Ground state of 9 particles with the Coulomb repulsion 1/r on a cone

9 identical classical particles lie on the cone z = 2ρ, ρ ≤ 1 (ρ is the distance from the z axis). Each of the 36 pairs adds v = 1/r, with r the straight-line distance. Enclose the lowest energy E₀ over all configurations.

Bounds, including the cost of any other n, are rounded outwards (lower ones down, upper ones up). Gaps come from the printed bounds, and shares of the gap are rounded so that they add up.

The tangent in r² at r = 1.88 gives v ≥ 0.79787 − 0.075249r² (rounded outwards). All points lie in a ball of squared radius 1.5625, so Σ_pairs r² ≤ 126.5625, and E₀ ≥ 19.19. A regular 9-gon at ρ = 1 has the distances 0.684, 1.286, 1.732, 1.97. Unrounded, they give v = 1.462, 0.7779, 0.5774, 0.5077, so E₀ ≤ 29.93.

The best of 600 numerical descents (point group C2v), with its particles grouped by place on the meridian, and with distances and energies from the unrounded positions:
particles | ρ | z | azimuths φ (°) | nearest r | Σv within
1 | 0 | 0 | – | 0.975 | 0
2 | 0.436 | 0.872 | 31 211 | 0.872 | 1.14695
6 | 1 | 2 | 0 61 121 180 241 301 | 0.991 | 10.96535
Pairs between rows add 2.05172 (1 with 2), 2.68328 (1 with 3), 7.83732 (2 with 3). The total, verified and rounded up, gives E₀ ≤ 24.6847.

Let K(x, x′) = Σ_m K_m(s, s′) cos m(φ − φ′), s being the place on the meridian. If each K_m is a positive semidefinite form in a few functions of s, then Σ_ij K, with i = j included, is a sum of squares. Subtracting it and sharing the one-body terms among the pairs gives E₀ ≥ 36 min [v − 2K(x, x′) + W(x) + W(x′)] with W = −K(x, x)/8. With functions adapted to the trial configuration above, a semidefinite program picks K at sampled positions, and the minimum is then bounded rigorously on small cells that cover all positions. Its dual, the relaxed optimum, is a pair distribution that no configuration need have. The table gives its (uncertified) particle count and mean z in zones cut midway between the rows above. Gaps are relative to 9a|v′(a)| = 9.08, with a = 0.991 the median nearest distance.
functions for m = 0, 1, … | relaxed optimum | lower bound | gap | seconds
4 1 | 1.22 at ≈0, 0.22 at 1.14, 7.56 at 2 | 22.01 | 29% | 4.8
5 2 1 1 | 1.01 at ≈0, 1.37 at 0.81, 6.62 at 2 | 24.230 | 5.0% | 5.5
6 4 3 2 1 | 1 at ≈0, 1.47 at 0.78, 6.53 at 2 | 24.583 | 1.1% | 5.8
8 6 5 3 3 2 1 1 | 1 at ≈0, 1.58 at 0.8, 6.42 at 2 | 24.6161 | 0.76% | 5.0
11 9 8 6 5 4 3 3 2 1 1 | 1 at ≈0, 1.58 at 0.8, 6.42 at 2 | 24.6207 | 0.70% | 5.6

A harmonic costs nothing on a thin ring where its own sum vanishes. On the trial's largest row, the unrounded angles give Σ_ij cos m(φ − φ′) = 0, 0.01, 0, 0.02, 0, 35.91, 0, 0.08, 0, 0.12 for m = 1 to 10. Of the best kernel's gap of 0.0640 (with shares from unrounded values), 50% is the trial's Σ_ij K, led by m = 0 (49%). Passing from sampled positions to whole cells loses 2%, and the rest is pairs above the minimum.

The number n of particles with z < 1.4375 is 3 in the trial and 2.58 in the best kernel's relaxed optimum. Once n is fixed, pairs with two, one or no particles there can have separate minima. For n = 3 a new kernel gives 3 × 0.7534664 + 18 × 0.6919473 + 15 × 0.6645168 ≥ 24.6832. One more kernel is made for n = 0 to 2 together and one for n = 4 to 9 together (19 s in all), and each n takes the best bound from any kernel, the earlier ones included:
n | E, at least
0 | 25.7671
1 | 25.4784
2 | 24.7606
3 | 24.6832
4 | 25.4309
5 | 26.2373
6 to 9 | 26.9786
Every ground state thus has n = 3, and any other n costs at least 0.075 more. In all, 24.6832 ≤ E₀ ≤ 24.6847, a gap of 0.017% against the tangent's 61%.